Free energy of the Ising model with four-spin terms on the PtS net

The infinite PtS net has sites A, B, C and D in each cell (x,y,z). The bonds are A–B, A–B(−1,0,0), A–D(0,0,−1), A–D(−1,0,−1), B–C, B–C(0,−1,0), C–D, C–D(0,1,0) and their translates, where a bare letter means cell 0. Each site has a spin + or −, and δᵢⱼ is 1 for equal spins and 0 otherwise. Likewise tᵢⱼₖₗ = 1 marks four spins whose product is +. The Boltzmann weight has a factor (5/3)^δᵢⱼ for each bond and (3/4)^(tᵢⱼₖₗ) for each set of four sites that form a ring of bonds. Z sums these weights on a box of N sites with free boundaries. Bound p = lim (ln Z)/N, which is −βf per site.

Bounds are rounded outwards (lower ones down, upper ones up), and the gaps between them come from the printed numbers.

Give the states +, − independent probabilities (3/5, 2/5) on every site. By Gibbs–Bogoliubov, p is at least any state's entropy plus its mean log weight, here 0.6730 + (26/25) ln(5/3) + 0.2504 ln(3/4), so p ≥ 1.1322.

Order the sites by z, then y, then x, then letter, and write the weight as a product of one factor W per site, which depends on that site and on a few earlier ones, its shield. Summing over the last site turns its W into a number R(shield), and so on backwards, so each site multiplies Z by between min R and max R. Moving a positive factor from some sites in one W to their translates in another leaves p unchanged, and can make R more even. Each site is numbered 0, and its shield 1, 2, … is the first k of its list, but always includes those before the semicolon, with which it interacts.
A: B(−1,0,0), A(−1,0,0), D(0,0,−1), D(−1,0,−1); C(0,−1,0), D(1,0,−1), C(1,−1,0), D(0,1,−1), D(1,1,−1), D(−1,0,0)
B: A, C(0,−1,0); D(1,0,−1), D(0,0,−1), C(1,−1,0), D(0,1,−1), D(1,1,−1), D(−1,0,0), D(−1,1,−1), D(2,0,−1)
C: B; C(0,−1,0), D(0,1,−1), D(−1,0,0), D(1,1,−1), D(−1,1,−1), C(−1,0,0), C(1,−1,0), D(0,2,−1), D(1,2,−1)
D: C, B, C(0,−1,0); D(−1,0,0), C(1,−1,0), D(−2,0,0), C(2,−1,0), D(0,−1,0), D(1,−1,0), D(−1,−1,0)
Shield states are listed up to reversing all spins.

With nothing moved, only the sites that interact with site 0 matter.
A: W = (5/3)^(δ₀₁ + δ₀₃ + δ₀₄) · (3/4)^(t₀₁₂₄), so R(++++) = 125/36 + 1 = 161/36, R(+++−) = R(+−−+) = R(+−−−) = 25/9 + 5/4 = 145/36, R(++−+) = R(++−−) = R(+−+−) = 25/12 + 5/3 = 15/4, R(+−++) = 125/27 + 3/4 = 581/108.
B: W = (5/3)^(δ₀₁ + δ₀₂), so R(++) = 25/9 + 1 = 34/9, R(+−) = 2×5/3 = 10/3.
C: W = (5/3)^δ₀₁, and R = 5/3 + 1 = 8/3 always.
D: W = (5/3)^(δ₀₁ + δ₀₃) · (3/4)^(t₀₁₂₃), so R(+++) = 25/12 + 1 = 37/12, R(++−) = R(+−−) = 5/3 + 5/4 = 35/12, R(+−+) = 25/9 + 3/4 = 127/36.
Hence 15/4 × 10/3 × 8/3 × 35/12 ≤ e^(4p) ≤ 581/108 × 34/9 × 8/3 × 127/36, and 1.144 ≤ p ≤ 1.314.

At k = 1, move factors from 2,4 of A to 0,3 of A; 1,2 of A to 0,1 of B; 2,3 of D to 0,2 of B and 1,2 of D to 0,1 of C.
A: W = (5/3)^(δ₀₁ + δ₀₃ + δ₀₄) · (3/4)^(t₀₁₂₄) · (9/10)^(δ₀₃ − δ₁₂ − δ₂₄), so R(++++) = 625/162 + 100/81 = 275/54, R(+++−) = R(+−−−) = 25/9 + 25/18 = 25/6, R(++−+) = 625/243 + 50/27 = 1075/243, R(++−−) = R(+−+−) = 50/27 + 25/12 = 425/108, R(+−++) = 25/6 + 3/4 = 59/12, R(+−−+) = 25/9 + 9/8 = 281/72.
B: W = (5/3)^(δ₀₁ + δ₀₂) · (9/10)^δ₀₁ · (12/13)^δ₀₂, so R(++) = 30/13 + 1 = 43/13, R(+−) = 3/2 + 20/13 = 79/26.
C: W = (5/3)^δ₀₁ · (12/13)^δ₀₁, and R = 20/13 + 1 = 33/13 always.
D: W = (5/3)^(δ₀₁ + δ₀₃) · (3/4)^(t₀₁₂₃) · (13/12)^(δ₁₂ + δ₂₃), so R(+++) = 2.445 + 1.174 = 3.619, R(++−) = R(+−−) = 1.806 + 1.354 = 3.160, R(+−+) = 2.778 + 0.750 = 3.528.
Hence, rounding outwards, 281/72 × 79/26 × 33/13 × 3.159 ≤ e^(4p) ≤ 275/54 × 43/13 × 33/13 × 3.619, and 1.138 ≤ p ≤ 1.261.

At k = 2, move factors from 2,4 of A to 0,3 of A; 1,2 of A to 0,1 of B; 2,3 of D to 0,2 of B; 1,2 of D to 0,1 of C and 1,3 of D to 0,2 of C.
A: W = (5/3)^(δ₀₁ + δ₀₃ + δ₀₄) · (3/4)^(t₀₁₂₄) · (10/11)^(δ₀₃ − δ₁₂ − δ₂₄), so R(++++) = 3.819 + 1.210 = 5.029, R(+++−) = R(+−−−) = 2.778 + 1.375 = 4.153, R(++−+) = 2.521 + 1.833 = 4.354, R(++−−) = R(+−+−) = 1.8333 + 2.0833 ≈ 3.917, R(+−++) = 4.209 + 0.750 = 4.959, R(+−−+) = 2.778 + 1.136 = 3.914.
B: W = (5/3)^(δ₀₁ + δ₀₂) · (10/11)^δ₀₁ · (13/14)^δ₀₂, so R(++) = 1625/693 + 1 = 2318/693, R(+−) = 50/33 + 65/42 = 1415/462.
C: W = (5/3)^δ₀₁ · (13/14)^δ₀₁ · (8/7)^δ₀₂, so R(++) = 260/147 + 1 = 407/147, R(+−) = 65/42 + 8/7 = 113/42.
D: W = (5/3)^(δ₀₁ + δ₀₃) · (3/4)^(t₀₁₂₃) · (14/13)^(δ₁₂ + δ₂₃) · (7/8)^δ₁₃, so R(+++) = 2.114 + 1.015 = 3.129, R(++−) = R(+−−) = 1.795 + 1.346 = 3.141, R(+−+) = 2.431 + 0.656 = 3.087.
Hence, rounding outwards, 3.914 × 1415/462 × 113/42 × 3.086 ≤ e^(4p) ≤ 5.030 × 2318/693 × 407/147 × 3.142, and 1.150 ≤ p ≤ 1.247.

Next, arbitrary moved factors are optimized for each side separately, the lower one by a local search. The upper bound is then the Markov entropy decomposition, which replaces the entropy per site by that of a site given its shield. Gaps are relative to Δ = p − 1.1321, the gain over uniformly random states, which is 0.0628 at the midpoint of the best bounds.
k | shield states | p ≥ | p ≤ | gap/Δ | time
1 | 15 | 1.152 | 1.251 | 158% | 0.2 s
2 | 16 | 1.162 | 1.241 | 126% | 0.2 s
3 | 20 | 1.164 | 1.224 | 96% | 0.2 s
4 | 32 | 1.178 | 1.216 | 61% | 0.2 s
6 | 128 | 1.1909 | 1.1991 | 13% | 0.4 s
8 | 512 | 1.1925 | 1.1972 | 7.5% | 1 s
10 | 2,048 | 1.1936 | 1.1961 | 4.0% | 6 s

At k = 8, the upper bound is 1.314 with nothing moved, no better with one-site factors, 1.2039 with pairs, no better with triples and 1.1972 with four-site factors, as with all factors.

The local distribution that attains the k = 10 upper bound has, uncertified, ⟨δᵢⱼ⟩ = 0.622 and ⟨tᵢⱼₖₗ⟩ = 0.495, against 0.520 and 0.501 in the product state. With the weight (3/4)^(tᵢⱼₖₗ) changed to w^(tᵢⱼₖₗ), w = 5/8 gives p ≤ 1.1531 and w = 9/10 gives p ≤ 1.2434. As p is convex in ln w, with slope (1/2)⟨tᵢⱼₖₗ⟩, chords to p ≥ 1.1936 prove 0.44 ≤ ⟨tᵢⱼₖₗ⟩ ≤ 0.55, averaged over rings.